Partition function of an Ising ferromagnet on a bipyramid over an 8-gon

Spins σ = ±1 on sites a to j have H = −ΣJσσ′ over 24 bonds.
J = 1: ab, ac, ad, ae, af, ag, ah, ai, bc, bi, bj, cd, cj, de, dj, ef, ej, fg, fj, gh, gj, hi, hj, ij
Bound ln Z at kT = 4.

Bounds are rounded outwards (lower ones down, upper ones up), and the gaps between them come from the printed numbers.

As a trial state, keep only the tree ac, bc, cj, dj, ej, fj, gj, hj, ij. Correlations multiply along it, with t = tanh(1/4) = 0.2449, so the other bonds' J⟨σσ⟩ are: ab via c, t²; ad via cj, t³; ae via cj, t³; af via cj, t³; ag via cj, t³; ah via cj, t³; ai via cj, t³; bi via cj, t³; bj via c, t²; cd via j, t²; de via j, t²; ef via j, t²; fg via j, t²; gh via j, t²; hi via j, t². Gibbs–Bogoliubov adds (8t² + 7t³)/T to 10 ln 2 + 9 ln cosh(1/4), so ln Z ≥ 7.355. Retuning the tree's correlations gives 7.781, with cj moving most, to 0.91.

If a random tree contains each bond with probability ρ, then H is the mean of tree models with couplings J/ρ, and convexity bounds ln Z from above. With the three trees
ac, bc, bj, de, dj, fg, gh, gj, ij
ae, ag, ah, ai, bi, cd, dj, ef, hj
ab, ad, af, ag, ai, cj, ej, fj, hi
equally likely, ln Z ≤ 10 ln 2 + 7 ln cosh(3/4) + 2 ln cosh(3/8) ≤ 8.877. Over all 150,528 spanning trees, ρ is the effective resistance: 59/168 on ab, ac, ad, ae, af, ag, ah, ai, bj, cj, dj, ej, fj, gj, hj, ij; 71/168 on bc, bi, cd, de, ef, fg, gh, hi. That gives 8.810.

Any n sites can hold Σρ ≤ n − 1, and within that limit the best ρ evens out |J|/ρ. The densest part is the whole graph, with Σ|J| = 24 for nine tree bonds. So ln Z ≤ 10 ln 2 + 9 ln cosh(2/3) ≤ 8.799, whatever the signs.

Splitting Z by the relative signs of some spins merges them into one, which feels the sum of their fields. Each line bounds one branch's ln Z with its own best ρ, after any constant ΣJσσ′/T among the merged spins.
a = j: field 2b + 2c + 2d + 2e + 2f + 2g + 2h + 2i; 9 ln 2 + 8 ln cosh(3/4) ≤ 8.3045
a = −j: field 0; 9 ln 2 + 7 ln cosh(2/7) ≤ 6.5203
a = j = b: field 3c + 2d + 2e + 2f + 2g + 2h + 3i; 1/2 + 8 ln 2 + 7 ln cosh(11/14) ≤ 8.0145
a = j = −b: field c + 2d + 2e + 2f + 2g + 2h + i; −1/2 + 8 ln 2 + 5 ln cosh(7/10) + 2 ln cosh(1/2) ≤ 6.4218
a = −j = b: field c + i; 8 ln 2 + 7 ln cosh(2/7) ≤ 5.8271
a = −j = −b: field −c − i; 8 ln 2 + 7 ln cosh(2/7) ≤ 5.8271
a = j = b = f: field 3c + 2d + 3e + 3g + 2h + 3i; 1 + 7 ln 2 + 6 ln cosh(5/6) ≤ 7.732
a = j = b = −f: field 3c + 2d + e + g + 2h + 3i; 7 ln 2 + 4 ln cosh(3/4) + 2 ln cosh(1/2) ≤ 6.126
a = j = −b = f: field c + 2d + 3e + 3g + 2h + i; 7 ln 2 + 4 ln cosh(3/4) + 2 ln cosh(1/2) ≤ 6.126
a = j = −b = −f: field c + 2d + e + g + 2h + i; −1 + 7 ln 2 + 6 ln cosh(1/2) ≤ 4.573
a = −j = b = f: field c + e + g + i; 7 ln 2 + 6 ln cosh(1/3) ≤ 5.180
a = −j = b = −f: field c − e − g + i; 7 ln 2 + 6 ln cosh(1/3) ≤ 5.180
a = −j = −b = f: field −c + e + g − i; 7 ln 2 + 6 ln cosh(1/3) ≤ 5.180
a = −j = −b = −f: field −c − e − g − i; 7 ln 2 + 6 ln cosh(1/3) ≤ 5.180
The table sums Z over these branches and those of further splits, giving each its own retuned tree for the lower bound. The spins are picked greedily for the upper bound, in an untimed search. Gaps are relative to ln Z − 10 ln 2, which by enumeration is 1.221.
spins merged | ln Z ≥ | ln Z ≤ | gap | time
aj | 8.075 | 8.460 | 32% | 0.09 s
ajb | 8.093 | 8.371 | 23% | 0.2 s
ajbf | 8.104 | 8.295 | 16% | 0.2 s
ajbfd | 8.128 | 8.223 | 7.8% | 0.4 s
ajbfdh | 8.151 | 8.152 | 0.082% | 0.05 s

Of 16 rings of 3 bonds, none is frustrated; of 44 rings of 4 bonds, none is frustrated. Enumeration gives the levels −24 (×2), −16 (×16), −12 (×16), −8 (×60), … and ln Z = 8.152. Bethe's choice ρ = 1 gives 7.674, which the bounds already show to be too low. At other temperatures, without branching, ln Z is bounded as follows.
T | tree ≥ | exact | reweighted ≤
16 | 6.95 | 6.98 | 7.06
8 | 7.02 | 7.16 | 7.43
2 | 12.82 | 12.86 | 13.30
1 | 24.69 | 24.70 | 24.74